Anisotropic chiral Rabi model with a Kerr term: bounds on ⟨σz⟩

A doublet (σz = ±1, σ₊ = σ₋† = |↑⟩⟨↓|) couples to untruncated oscillators a and b. In units of a's quantum,
H = a†a + b†b + 0.2a†²a² + (aσ₊ + a†σ₋) + 1.5(b†σ₊ + bσ₋).
Enclose ⟨σz⟩ in the lowest of the states that H connects to |0,0,↓⟩ (no quanta in a, none in b).

Bounds are rounded outwards (lower ones down, upper ones up), and pivots are rounded down. Widths come from the printed numbers.

aσ₊ annihilates |0,0,↓⟩, and b†σ₊ and a†σ₋ alternately generate |0,0,↓⟩, |0,1,↑⟩, |1,1,↓⟩, |1,2,↑⟩, |2,2,↓⟩, …. In this chain d(n) = ⟨n|H|n⟩ and β(n) = ⟨n−1|H|n⟩², counting sites from 0.
|j,j,↓⟩: d(2j) = j + j + 0.2j(j−1) = 0.2j² + 1.8j, β(2j) = j.
|j,j+1,↑⟩: d(2j+1) = j + (j+1) + 0.2j(j−1) = 0.2j² + 1.8j + 1, β(2j+1) = 2.25(j+1).
Thus d = 0, 1, 2, 3, 4.4, 5.4, 7.2, 8.2, … and β = 0, 2.25, 1, 4.5, 2, 6.75, 3, 9, ….

The lowest state is a trial state for H + εσz, whose lowest level therefore obeys E(ε) ≤ E(0) + ε⟨σz⟩. So E(0) is needed from above, and E(±ε) from below. The state ψ = (100, −84, 40, −22, 7, −3, 1) has Σψ² = 19199 and Σdψ² = 7056 + 3200 + 1452 + 215.6 + 48.6 + 7.2 = 11979.4, and the links subtract 2(8400√2.25 + 3360√1 + 880√4.5 + 154√2 + 21√6.75 + 3√3) ≥ 36208.6, so ⟨H⟩ ≤ (11979.4 − 36208.6)/19199 ≤ −1.262. Its own value of σz, (−10000 + 7056 − 1600 + 484 − 49 + 9 − 1)/19199 ≈ −0.214, is no bound.

For ε = 0.05, d(2j) = 0.2j² + 1.8j − 0.05 and d(2j+1) = 0.2j² + 1.8j + 1.05. For any weight q > 0, a link can lower the energy by at most qψ(n)² + (β/q)ψ(n−1)², by a completed square. So H ≥ diag R, with R(n) = d(n) − q(n) − β(n+1)/q(n+1) and q(0) = 0. The weights q(2j) = 1.25j and q(2j+1) = 1.25(j+1) give
R(2j) = 0.2j² + 1.8j − 0.05 − 1.25j − 1.8 = 0.2j² + 0.55j − 1.85,
R(2j+1) = 0.2j² + 1.8j + 1.05 − 1.25(j+1) − 0.8 = 0.2j² + 0.55j − 1.
Beyond site 6, R(n) ≥ R(7) = 2.45 ≥ x = −1.2736, so there the pivots of H − x, eliminated inwards by p(n) = d(n) − x − β(n+1)/p(n+1), are at least q(n). From q(7) = 5, rounding down:
p(6): 8.4236 − 9/5 → 6.6236
p(5): 6.7236 − 3/6.6236 → 6.2706
p(4): 5.6236 − 6.75/6.2706 → 4.5471
p(3): 4.3236 − 2/4.5471 → 3.8837
p(2): 3.2236 − 4.5/3.8837 → 2.0649
p(1): 2.3236 − 1/2.0649 → 1.8393
p(0): 1.2236 − 2.25/1.8393 → 0.0003
All are positive, so E(0.05) ≥ −1.2736.

For ε = −0.05, d(2j) = 0.2j² + 1.8j + 0.05 and d(2j+1) = 0.2j² + 1.8j + 0.95. The same q gives R(2j) = 0.2j² + 0.55j − 1.75 and R(2j+1) = 0.2j² + 0.55j − 1.1. Beyond site 6, R(n) ≥ R(7) = 2.35 ≥ x = −1.2523, and from q(7) = 5:
p(6): 8.5023 − 9/5 → 6.7023
p(5): 6.6023 − 3/6.7023 → 6.1546
p(4): 5.7023 − 6.75/6.1546 → 4.6055
p(3): 4.2023 − 2/4.6055 → 3.768
p(2): 3.3023 − 4.5/3.768 → 2.108
p(1): 2.2023 − 1/2.108 → 1.7279
p(0): 1.3023 − 2.25/1.7279 → 0.0001
So E(−0.05) ≥ −1.2523.

Hence ⟨σz⟩ ≥ (−1.2736 + 1.262)/0.05 = −0.232 and ⟨σz⟩ ≤ (−1.262 + 1.2523)/0.05 = −0.194. With more digits in the energies:
last site kept | ε | lower | upper | width/range of σz
3 | ±0.1 | −0.44 | 0.04 | 0.24
3 | ±0.01 | −2.28 | 1.88 | 2.1
3 | ±0.001 | −21.0 | 20.6 | 21
6 | ±0.1 | −0.240 | −0.184 | 0.028
6 | ±0.01 | −0.219 | −0.205 | 0.0070
6 | ±0.001 | −0.254 | −0.171 | 0.042
10 | ±0.1 | −0.240 | −0.184 | 0.028
10 | ±0.01 | −0.2149 | −0.2094 | 0.0028
10 | ±0.001 | −0.21244 | −0.21188 | 2.8e-4

The curvature −E″(0) ≈ 0.54 adds about 0.54|ε| to the width at small ε, while errors in the energies are divided by |ε|. From the row with last site 10 and ε = ±0.001, −0.21244 ≤ ⟨σz⟩ ≤ −0.21188.